Classical Heisenberg spins on the breathing kagome lattice, with J₁, J₂, J₃ and J₅

The infinite breathing kagome lattice has sites (0,0), (2,0), (0,2), repeated with periods (5,0) and (0,5), with metric R² = x² + xy + y². Each site has a classical unit vector S in three dimensions, and H = Σ J Sᵢ·Sⱼ, counting each pair once, with couplings labelled by symmetry class.

class | R² | example | pairs per site
1 | 4 | (0,0) to (2,0) | 1
2 | 9 | (−3,0) to (0,0) | 1
3 | 19 | (−3,0) to (0,2) | 2
5 | 39 | (0,0) to (5,2) | 2

Bound the ground-state energy per site, E₀, for (J₁, J₂, J₃, J₅) = (6, −3, 2, 2), (−6, 2, 1, −2), (4, −2, −1, 1) and (3, 2, 1, 1).

Decimal bounds are rounded outwards (lower ones down, upper ones up). The field that saturates the spins is rounded up, and gaps come from the printed bounds.

The Luttinger–Tisza method relaxes |S| = 1 on every site to ⟨|S|²⟩ = 1 on average. The energy is then a quadratic form in Fourier modes, so E₀ ≥ min λ(k), where λ is the lowest eigenvalue of Λ = ½ Σ J e^(ik·r), summed over the separations r from one sublattice to another. Here k·r = ux + vy, and the sublattices are those of (0,0), (0,2) and (2,0). The nonzero upper entries are
Λ₁₂ = (1/2)J₁ e^(2iv) + (1/2)J₂ e^(−3iv) + (1/2)J₃(e^(i(5u−3v)) + e^(i(−5u+2v))) + (1/2)J₅(e^(i(5u+2v)) + e^(i(−5u+7v)))
Λ₁₃ = (1/2)J₁ e^(2iu) + (1/2)J₂ e^(−3iu) + (1/2)J₃(e^(i(2u−5v)) + e^(i(−3u+5v))) + (1/2)J₅(e^(i(7u−5v)) + e^(i(2u+5v)))
Λ₂₃ = (1/2)J₁ e^(i(2u−2v)) + (1/2)J₂ e^(i(−3u+3v)) + (1/2)J₃(e^(i(2u+3v)) + e^(i(−3u−2v))) + (1/2)J₅(e^(i(7u−2v)) + e^(i(2u−7v)))

Symmetric points of the zone, with some exact eigenvalues, are:
k₁ = (0°, 0°): (−J₁ − J₂ − 2J₃ − 2J₅)/2 (×2), J₁ + J₂ + 2J₃ + 2J₅
k₂ = (36°, 0°): (2J₃ + 2J₅ − J₁ − J₂)/2, and two more
k₃ = (−24°, 24°): (2J₁ − J₂ − 2J₃ − 2J₅)/2, (4J₃ − J₁ − J₂ − 2J₅)/2, (2J₂ + 4J₅ − J₁ − 2J₃)/2

For (6, −3, 2, 2), in terms of each class's mean C = ⟨Sᵢ·Sⱼ⟩, the energy per site is E = 6C₁ − 3C₂ + 4C₃ + 4C₅ ≥ −17. A squared sum of the spins a, b, c, … of a cluster is never negative, and averaging it over the cluster's symmetry images constrains these means. Brackets give the classes of its pairs. Elaborate squares can do better than simple ones, but are listed only where they match the best bound from λ.
On the equilateral triangle a (0,0), b (2,0), c (0,2) [all pairs in class 1], ⟨|a + b + c|²⟩ = 3 + 6C₁, so L₁ = 1 + 2C₁ ≥ 0.
On the equilateral triangle a (5,0), b (0,2), c (2,5) [all pairs in class 3], ⟨|a + b + c|²⟩ = 3 + 6C₃, so L₂ = 1 + 2C₃ ≥ 0.
On (2,−5), (−5,0), (0,2) [all pairs in class 5], ⟨|a + b + c|²⟩ = 3 + 6C₅, so L₃ = 1 + 2C₅ ≥ 0. So E + 10 = 3L₁ + 2L₂ + 2L₃ + 3(1 − C₂) ≥ 0.
In floating point, λ = −11/2, −7.7356, −4 at the symmetric points. The least found is −7.7356, at k₂. A grid of N steps along each reciprocal period misses at most B(2π/N)²/8, where B sums bounds on Λ's second derivatives in those phases. With B = 383/25, the grids N = 8, 64, 8192 (refined only where needed, in interval arithmetic) each have the least λ = −7.73556, and so prove E₀ ≥ −9.0, −7.755, −7.7356, in 0.4 s.
Collinear spins at azimuth k·r + φ on the site at r (one φ for each sublattice), with k = (36°, 0°), φ = (0°, 0°, 108°), all at polar angle 90° (as whenever none is given), have C = (−1/3, 1, −1/3, −1/3) and E = −23/3. Noncoplanar spins, optimized in the 12-site cell with periods (10,0), (0,10) (directions not listed), have C = (−0.395616, 0.992047, −0.298216, −0.298216) and E ≤ −7.7355. So −7.7356 ≤ E₀ ≤ −7.7355. Relative to the size of the upper bound, the gaps were 120% (bonds), 29% (squares) and 0.0013% (Luttinger–Tisza, all from the grid and rounding). The lower bound used only ⟨|S|²⟩ = 1, so it holds for every mode. The uniform mode has eigenvalue 11, so at magnetization M, E ≥ −7.7356 + 18.7356M², and a field h ≥ 37.48, which adds −hM, saturates the spins.

For (−6, 2, 1, −2), E = −6C₁ + 2C₂ + 2C₃ − 4C₅ ≥ −14.
On (0,−3), (−3,0), (0,0) [all pairs in class 2], ⟨|a + b + c|²⟩ = 3 + 6C₂, so L₄ = 1 + 2C₂ ≥ 0.
On (0,0), (2,0), (5,2) [ab in class 1; bc in 3; ac in 5], L₅ = ⟨|b + c − a|²⟩ = 3 − 2C₁ + 2C₃ − 2C₅ ≥ 0.
On a (0,0), b (5,0), c (0,2), d (5,2), e (0,5) [ac, bd in 1; ce in 2; bc, de in 3; ab, ae in a further class 4, with R² = 25; be, cd in a further class 4′, with R² = 25; ad in 5], ⟨|2a + b − c − d − e|²⟩ = 8 − 6C₁ + 2C₂ − 4C₅, so L₆ = 4 − 3C₁ + C₂ − 2C₅ ≥ 0. So E + 17/2 = (1/2)L₄ + L₅ + L₆ + (1 − C₁) ≥ 0.
Here λ = −6, −6.1789, −6 at the symmetric points. The least found is −7.2439, at k = (22.1°, 11.1°). With B = 322/25, the grids N = 8, 64, 8192 have the least λ = −7.1644, −7.2432, −7.24386, and so prove E₀ ≥ −8.16, −7.259, −7.2439, in 0.1 s. The eigenvector there would need |S|² = (1.17, 0.66, 1.17) on the sublattices.
Coplanar spins with k = (20.7°, 10.3°), φ = (0°, −41.5°, −83.1°) have C = (0.8719, −0.0744, 0.0779, 0.4705) and E ≤ −7.1064. Noncoplanar spins, optimized in the 36-site cell with periods (15,0), (−10,20) (directions not listed), have C = (0.85726, −0.21989, −0.03022, 0.37477) and E ≤ −7.1428. So −7.2439 ≤ E₀ ≤ −7.1428. The gaps were 96% (bonds), 19% (squares) and 1.4% (Luttinger–Tisza).

For (4, −2, −1, 1), E = 4C₁ − 2C₂ − 2C₃ + 2C₅ ≥ −10.
On (−3,0), (0,0), (0,2) [bc in 1; ab in 2; ac in 3], L₇ = ⟨|b + c − a|²⟩ = 3 + 2C₁ − 2C₂ − 2C₃ ≥ 0. So E + 5 = L₁ + L₃ + L₇ ≥ 0.
Here λ = −1, −3.7720, −4 at the symmetric points. The least found is −4, at k₃. With B = 8, the grids N = 8, 64, 8192 have the least λ = −3.9428, −3.9990, −4, and so prove E₀ ≥ −4.56, −4.0087, −4.0001.
Coplanar spins with k = (24°, −24°), φ = (0°, 168°, −168°) have C = (−1/2, −1/2, 1, −1/2) and E = −4. So −4.0001 ≤ E₀ ≤ −4. The gaps were 150% (bonds), 25% (squares) and 0.0025% (Luttinger–Tisza, all from the grid and rounding).

For (3, 2, 1, 1), E = 3C₁ + 2C₂ + 2C₃ + 2C₅ ≥ −9. Better, E + 9/2 = (3/2)L₁ + L₂ + L₃ + L₄ ≥ 0.
Here λ = −9/2, −1/2, −3/2 at the symmetric points. The least found is −9/2, at k₁.
Coplanar spins with k = (0°, 0°), φ = (0°, −120°, 120°) have C = (−1/2, −1/2, −1/2, −1/2) and E = −9/2. So E₀ = −9/2. The gaps were 100% (bonds) and 0 (squares).